Order of two Bloch levels at A in a tetragonal lattice with space group P4₂/mnm

A particle in the infinite continuum has H = −∇² + V, with

V = −0.3 C₁ − 0.4 C₂ − 0.4 C₃
C₁ = cos x cos z + cos y cos z
C₂ = cos x cos y
C₃ = sin x sin y cos z

The coordinates are the phases bᵢ·r of the cell's reciprocal basis, so ∇² = ∂x² + ∂y² + 0.25∂z², with energies in units of ħ²b₁²/2m. Reciprocal vectors G = (h, j, l) have integer entries, and |G|² = h² + j² + 0.25l².

At Bloch vector k = (1/2, 1/2, 1/2), sector A is even under (x, y, z) → (−x + π, y + π, z + π), and odd under (y + π, −x + π, −z + π). Sector B is even under (−x + π, y + π, z + π) and (−y, −x, −z). Bound their lowest levels, E_A and E_B, and Δ = E_B − E_A.

Bounds are rounded outwards (lower ones down, upper ones up), and each term in a sum's upper bound is rounded up. Percentages, and bounds on Δ for this V, come from the printed numbers.

Term by term V ≥ −(0.3×2 + 0.4×1 + 0.4×1) = −1.4, and subdividing the cell proves V ≥ v = −1.01.

Sector A has symmetrized waves of kinetic energy 0.5625, 1.0625, 2.0625, …, of which eight are needed.

function | kinetic energy t | mean square
f₁ = sin(x/2 + y/2) cos(z/2) − sin(x/2 − y/2) sin(z/2) | 0.5625 | 1/2
f₂ = sin(x/2 + y/2) cos(3z/2) + sin(x/2 − y/2) sin(3z/2) | 1.0625 | 1/2
f₃ = sin(3x/2 + y/2) sin(z/2) − sin(3x/2 − y/2) cos(z/2) − sin(x/2 + 3y/2) sin(z/2) + sin(x/2 − 3y/2) cos(z/2) | 2.5625 | 1
f₄ = sin(3x/2 + y/2) cos(z/2) + sin(3x/2 − y/2) sin(z/2) + sin(x/2 + 3y/2) cos(z/2) + sin(x/2 − 3y/2) sin(z/2) | 2.5625 | 1
f₅ = sin(3x/2 + y/2) sin(3z/2) + sin(3x/2 − y/2) cos(3z/2) − sin(x/2 + 3y/2) sin(3z/2) − sin(x/2 − 3y/2) cos(3z/2) | 3.0625 | 1
f₆ = sin(3x/2 + y/2) cos(3z/2) − sin(3x/2 − y/2) sin(3z/2) + sin(x/2 + 3y/2) cos(3z/2) − sin(x/2 − 3y/2) sin(3z/2) | 3.0625 | 1
f₇ = sin(3x/2 + 3y/2) cos(z/2) − sin(3x/2 − 3y/2) sin(z/2) | 4.5625 | 1/2
f₈ = sin(3x/2 + 3y/2) cos(3z/2) + sin(3x/2 − 3y/2) sin(3z/2) | 5.0625 | 1/2

C₁f₁ = (1/4) f₄ + (1/4) f₆
C₂f₁ = −(1/4) f₁ − (1/4) f₃ + (1/4) f₇
C₃f₁ = (1/8) f₁ + (1/8) f₂ − (1/8) f₃ + (1/8) f₅ − (1/8) f₇ − (1/8) f₈
Vf₁ = 0.05 f₁ − 0.05 f₂ + 0.15 f₃ − 0.075 f₄ − 0.05 f₅ − 0.075 f₆ − 0.05 f₇ + 0.05 f₈

So f₁ has energy θ = 0.5625 + 0.05 = 0.6125, and squared couplings (after normalization) w₂ = 0.05² = 0.0025, w₃ = 0.15²×2 = 0.045, w₄ = 0.075²×2 = 0.01125, w₅ = 0.05²×2 = 0.005, w₆ = 0.075²×2 = 0.01125, w₇ = 0.05² = 0.0025 and w₈ = 0.05² = 0.0025. W = V − v is nonnegative with mean 1.06 in f₁, so Cauchy–Schwarz gives W ≥ |Wf₁⟩⟨Wf₁|/⟨f₁, Wf₁⟩ (Aronszajn). This rank-one term lifts the lowest level of −∇² + v from −0.4475 to at least E, for any E between that and the next level, 0.0525, at which Σ w/(t + v − E) ≤ 1.06²/(E + 0.4475) − 1.06. At E = 0.05 the left side is 0.0025/0.0025 + 0.05625/1.5025 + 0.01625/2.0025 + 0.0025/3.5025 + 0.0025/4.0025 ≤ 1.000 + 0.038 + 0.009 + 0.001 + 0.001 = 1.049 and the right is at least 1.198, so E_A ≥ 0.05. V averages 0.05 in f₃, so f₁ + u f₃ has energy (0.6125 + 0.6 u + 5.225 u²)/(1 + 2 u²), and u = −0.074 gives E_A ≤ 0.60.

Sector B starts at t = 0.5625, 1.0625, 2.0625, …, of which eight are needed.

function | t | mean square
g₁ = sin(x/2 + y/2) sin(z/2) + sin(x/2 − y/2) cos(z/2) | 0.5625 | 1/2
g₂ = sin(x/2 + y/2) sin(3z/2) − sin(x/2 − y/2) cos(3z/2) | 1.0625 | 1/2
g₃ = sin(3x/2 + y/2) sin(z/2) − sin(3x/2 − y/2) cos(z/2) + sin(x/2 + 3y/2) sin(z/2) − sin(x/2 − 3y/2) cos(z/2) | 2.5625 | 1
g₄ = sin(3x/2 + y/2) cos(z/2) + sin(3x/2 − y/2) sin(z/2) − sin(x/2 + 3y/2) cos(z/2) − sin(x/2 − 3y/2) sin(z/2) | 2.5625 | 1
g₅ = sin(3x/2 + y/2) sin(3z/2) + sin(3x/2 − y/2) cos(3z/2) + sin(x/2 + 3y/2) sin(3z/2) + sin(x/2 − 3y/2) cos(3z/2) | 3.0625 | 1
g₆ = sin(3x/2 + y/2) cos(3z/2) − sin(3x/2 − y/2) sin(3z/2) − sin(x/2 + 3y/2) cos(3z/2) + sin(x/2 − 3y/2) sin(3z/2) | 3.0625 | 1
g₇ = sin(3x/2 + 3y/2) sin(z/2) + sin(3x/2 − 3y/2) cos(z/2) | 4.5625 | 1/2
g₈ = sin(3x/2 + 3y/2) sin(3z/2) − sin(3x/2 − 3y/2) cos(3z/2) | 5.0625 | 1/2

C₁g₁ = −(1/4) g₃ + (1/4) g₅
C₂g₁ = −(1/4) g₁ + (1/4) g₄ + (1/4) g₇
C₃g₁ = −(1/8) g₁ + (1/8) g₂ − (1/8) g₄ − (1/8) g₆ + (1/8) g₇ − (1/8) g₈
Vg₁ = 0.15 g₁ − 0.05 g₂ + 0.075 g₃ − 0.05 g₄ − 0.075 g₅ + 0.05 g₆ − 0.15 g₇ + 0.05 g₈

Here θ = 0.5625 + 0.15 = 0.7125, and w₂ = 0.05² = 0.0025, w₃ = 0.075²×2 = 0.01125, w₄ = 0.05²×2 = 0.005, w₅ = 0.075²×2 = 0.01125, w₆ = 0.05²×2 = 0.005, w₇ = 0.15² = 0.0225 and w₈ = 0.05² = 0.0025. Now W has mean 1.16, and E = 0.05 lies between −0.4475 and 0.0525. The sum is 0.0025/0.0025 + 0.01625/1.5025 + 0.01625/2.0025 + 0.0225/3.5025 + 0.0025/4.0025 ≤ 1.000 + 0.011 + 0.009 + 0.007 + 0.001 = 1.028, against 1.16²/0.4975 − 1.16 ≥ 1.544, so E_B ≥ 0.05. V averages −0.05 in g₃, so g₁ + u g₃ has energy (0.7125 + 0.3 u + 5.025 u²)/(1 + 2 u²), and u = −0.042 gives E_B ≤ 0.71.

So far −0.55 ≤ Δ ≤ 0.66, which leaves the order open. Now let P project on a sector's n functions of least kinetic energy, listed above or not. Ritz's upper bound ignores the rest. Schur's lower bound keeps the couplings to them, but lowers V to −1.01 among them. Aronszajn's lowers W = V + 1.01 ≥ 0 to WP(PWP)⁻¹PW, and also bounds the second level, which Temple's inequality needs.

sector | n | Ritz (upper) | Schur | Aronszajn | Temple | (upper − best lower)/splitting | time
A | 1 | 0.62 | 0.04 | 0.05 | no bound | 480% | 5 ms
A | 3 | 0.608 | 0.533 | 0.539 | 0.444 | 58% | 5 ms
A | 7 | 0.5669 | 0.5650 | 0.5651 | 0.5560 | 1.5% | 4 ms
A | 16 | 0.56574 | 0.56544 | 0.56544 | 0.56285 | 0.25% | 6 ms
A | 37 | 0.56548048 | 0.56547988 | 0.56547988 | 0.56546820 | 0.00051% | 9 ms
B | 1 | 0.72 | 0.04 | 0.05 | no bound | 565% | 5 ms
B | 3 | 0.707 | 0.668 | 0.670 | 0.563 | 31% | 4 ms
B | 7 | 0.6910 | 0.6818 | 0.6820 | 0.6305 | 7.6% | 5 ms
B | 16 | 0.68427 | 0.68414 | 0.68414 | 0.68253 | 0.11% | 6 ms
B | 37 | 0.6841651 | 0.6841596 | 0.6841597 | 0.6840318 | 0.0046% | 9 ms
B | 84 | 0.68416012 | 0.68416010 | 0.68416010 | 0.68415976 | 1.7×10⁻⁵% | 18 ms

Hence 0.11867962 ≤ Δ ≤ 0.11868024, and A is lower. Among all the levels at this k (uncertified), E_A is shared by bands 5 and 6 and E_B is shared by bands 7 and 8.

First-order perturbation theory gives Δ = 0.1. Second order gives 0.6125 − 0.0025/0.5 − 0.05625/2 − 0.01625/2.5 − 0.0025/4 − 0.0025/4.5 ≈ 0.5717 for A, which is provably too high, by about 5.2% of |Δ|. For B it gives 0.7125 − 0.0025/0.5 − 0.01625/2 − 0.01625/2.5 − 0.0225/4 − 0.0025/4.5 ≈ 0.6867, which is provably too high, by about 2.1% of |Δ|.

With λV in place of V, the two unrounded second-order sums predict Δ ≈ 0.1 λ + 0.015 λ².

λ | predicted | certified Δ
−1 | −0.0850 | [−0.0880, −0.0879]
0.25 | 0.0259 | [0.0259, 0.0260]
0.5 | 0.0538 | [0.0541, 0.0542]
1 | 0.115 | [0.118, 0.119]
2 | 0.260 | [0.287, 0.288]
4 | 0.640 | [0.739, 0.740]